The spectral gap from a supersymmetric partner

(a) On the line let W = (3/2) tanh³x + 3 tanh x + 1/4 and H₋ = −d²/dx² + W² − W′. Bound the gap Δ above its ground state.
(b) As in (a), with W = (3/2) tanh³x + 3 tanh x + 1/2.
(c) As in (a), with W = (3/2) tanh³x + 3 tanh x + 1.

Bounds are rounded outwards (lower ones down, upper ones up). Percentages come from the rounded numbers as printed.

(a) With Q = d/dx + W, H₋ = Q†Q annihilates the normalizable exp(−∫W). QQ† has the same spectrum without that zero, so Δ is the lowest level of H = QQ† = −d²/dx² + V, with V = W² + W′. Put t = tanh x ∈ (−1, 1), so that t′ = 1 − t² and V = 9t⁶/4 + 9t⁴/2 + 3t³/4 + 21t²/2 + 3t/2 + 49/16, which tends to 289/16 on the left and 361/16 on the right.

The Bakry–Émery bound Δ ≥ inf 2W′ says nothing, as 2W′ = −9t⁴ + 3t² + 6 gets down to 0.

For real w(x), integrating ‖ψ′ + wψ‖² by parts gives H = A†A + U, with A = d/dx + w and U = V + w′ − w². As A†A ≥ 0, Δ ≥ inf U, and a number lies under U if the difference can be written with no negative term.

With w = at, U = 9t⁶/4 + 9t⁴/2 + 3t³/4 + (−a² − a + 21/2)t² + 3t/2 + a + 49/16, and inf U is largest near a = 2.66. For w = 5t/2,
  w′ = 5/2 − 5t²/2 and w² = 25t²/4
  U = 9t⁶/4 + 9t⁴/2 + 3t³/4 + 7t²/4 + 3t/2 + 89/16
  U − 21/4 = (t + 1/3)²[(t − 1/3)²(9t²/4 + 5) + (3t/4 + 25/12)] + (1/4)(t + 1/18)² + 1/54 ≥ 0
so Δ ≥ 21/4 = 5.25.

With w = bt + a, U = 9t⁶/4 + 9t⁴/2 + 3t³/4 + (−b² − b + 21/2)t² + (3/2 − 2ab)t − a² + b + 49/16, and inf U is largest near a = 0.269 and b = 2.99. For w = 59t/20 + 11/40,
  w′ = 59/20 − 59t²/20 and w² = 3481t²/400 + 649t/400 + 121/1600
  U = 9t⁶/4 + 9t⁴/2 + 3t³/4 − 461t²/400 − 49t/400 + 9499/1600
  U − 35/6 = (t − 1/3)²[(9/4)t²(t + 1/3)² + 5(t + 49/120)² + 133/4800] + t²/8 + (203/25920 − 7t/3600) ≥ 0
so Δ ≥ 35/6 > 5.833.

No orthogonality is needed for an upper bound on the partner. Take ψ = φ = e^(−x/3) (sech x)^(10/3), so that ψ′/φ = −10t/3 − 1/3. Averaging over the normalized φ², (n + 20/3)⟨tⁿ⁺¹⟩ = n⟨tⁿ⁻¹⟩ − (2/3)⟨tⁿ⟩, so ⟨t⟩ = −1/10, ⟨t²⟩ = 16/115, ⟨t³⟩ = −101/2990, ⟨t⁴⟩ = 1973/43355 and ⟨t⁶⟩ = 68/3335. Then
  kinetic = ⟨100t²/9 + 20t/9 + 1/9⟩ = 320/207 − 2/9 + 1/9 = 33/23
  potential = ⟨9t⁶/4 + 9t⁴/2 + 3t³/4 + 21t²/2 + 3t/2 + 49/16⟩ = 153/3335 + 17757/86710 − 303/11960 + 168/115 − 3/20 + 49/16 = 638005/138736
and Δ ≤ 33/23 + 638005/138736 < 6.034.

So 5.833 ≤ Δ ≤ 6.034, a gap of 3.3% of Δ itself. Numerically (uncertified) Δ ≈ 6.0267. On the same scale the lower bounds 5.250 and 5.833 miss it by 13% and 3.2%, and the upper by 0.12%.

(b) Put t = tanh x ∈ (−1, 1), so that t′ = 1 − t² and V = 9t⁶/4 + 9t⁴/2 + 3t³/2 + 21t²/2 + 3t + 13/4, which tends to 16 on the left and 25 on the right.

The Bakry–Émery bound Δ ≥ inf 2W′ says nothing, as 2W′ = −9t⁴ + 3t² + 6 gets down to 0.

With w = at, U = 9t⁶/4 + 9t⁴/2 + 3t³/2 + (−a² − a + 21/2)t² + 3t + a + 13/4, and inf U is largest near a = 2.33. For w = 2t,
  w′ = 2 − 2t² and w² = 4t²
  U = 9t⁶/4 + 9t⁴/2 + 3t³/2 + 9t²/2 + 3t + 21/4
  U − 14/3 = (27/7)(t + 7/18)² + (7/8)t²(t + 6/7)² + 9t⁶/4 + 29t⁴/8 ≥ 0
so Δ ≥ 14/3 > 4.666.

Take ψ = φ = e^(−x/2) sech³x, so that ψ′/φ = −3t − 1/2. Averaging over the normalized φ², (n + 6)⟨tⁿ⁺¹⟩ = n⟨tⁿ⁻¹⟩ − ⟨tⁿ⟩, so ⟨t⟩ = −1/6, ⟨t²⟩ = 1/6, ⟨t³⟩ = −1/16, ⟨t⁴⟩ = 1/16 and ⟨t⁶⟩ = 1/32. Then
  kinetic = ⟨9t² + 3t + 1/4⟩ = 3/2 − 1/2 + 1/4 = 5/4
  potential = ⟨9t⁶/4 + 9t⁴/2 + 3t³/2 + 21t²/2 + 3t + 13/4⟩ = 9/128 + 9/32 − 3/32 + 7/4 − 1/2 + 13/4 = 609/128
and Δ ≤ 5/4 + 609/128 = 769/128 < 6.008.

So 4.666 ≤ Δ ≤ 6.008, a gap of 22% of Δ itself. Numerically (uncertified) Δ ≈ 5.9955. On the same scale the lower bound misses it by 22%, and the upper by 0.21%.

(c) Put t = tanh x ∈ (−1, 1), so that t′ = 1 − t² and V = 9t⁶/4 + 9t⁴/2 + 3t³ + 21t²/2 + 6t + 4, which tends to 49/4 on the left and 121/4 on the right.

The Bakry–Émery bound Δ ≥ inf 2W′ says nothing, as 2W′ = −9t⁴ + 3t² + 6 gets down to 0.

With w = at, U = 9t⁶/4 + 9t⁴/2 + 3t³ + (−a² − a + 21/2)t² + 6t + a + 4, and inf U is largest near a = 1.68. For w = 2t,
  w′ = 2 − 2t² and w² = 4t²
  U = 9t⁶/4 + 9t⁴/2 + 3t³ + 9t²/2 + 6t + 6
  U − 104/27 = 9t⁶/4 + 9t⁴/2 + 3t³ + 9t²/2 + 6t + 58/27 = (t + 2/3)²[(9/4)t²(t − 2/3)² + (13/2)(t − 17/39)² + 19/39] + 7(t + 4/9)² ≥ 0
so Δ ≥ 104/27 > 3.851.

Take ψ = φ = e^(−x) sech³x, so that ψ′/φ = −3t − 1. Averaging over the normalized φ², (n + 6)⟨tⁿ⁺¹⟩ = n⟨tⁿ⁻¹⟩ − 2⟨tⁿ⟩, so ⟨t⟩ = −1/3, ⟨t²⟩ = 5/21, ⟨t³⟩ = −1/7, ⟨t⁴⟩ = 1/9 and ⟨t⁶⟩ = 5/77. Then
  kinetic = ⟨9t² + 6t + 1⟩ = 15/7 − 2 + 1 = 8/7
  potential = ⟨9t⁶/4 + 9t⁴/2 + 3t³ + 21t²/2 + 6t + 4⟩ = 45/308 + 1/2 − 3/7 + 5/2 − 2 + 4 = 1453/308
and Δ ≤ 8/7 + 1453/308 = 1805/308 < 5.861.

So 3.851 ≤ Δ ≤ 5.861, a gap of 34% of Δ itself. Numerically (uncertified) Δ ≈ 5.8470. On the same scale the lower bound misses it by 34%, and the upper by 0.24%.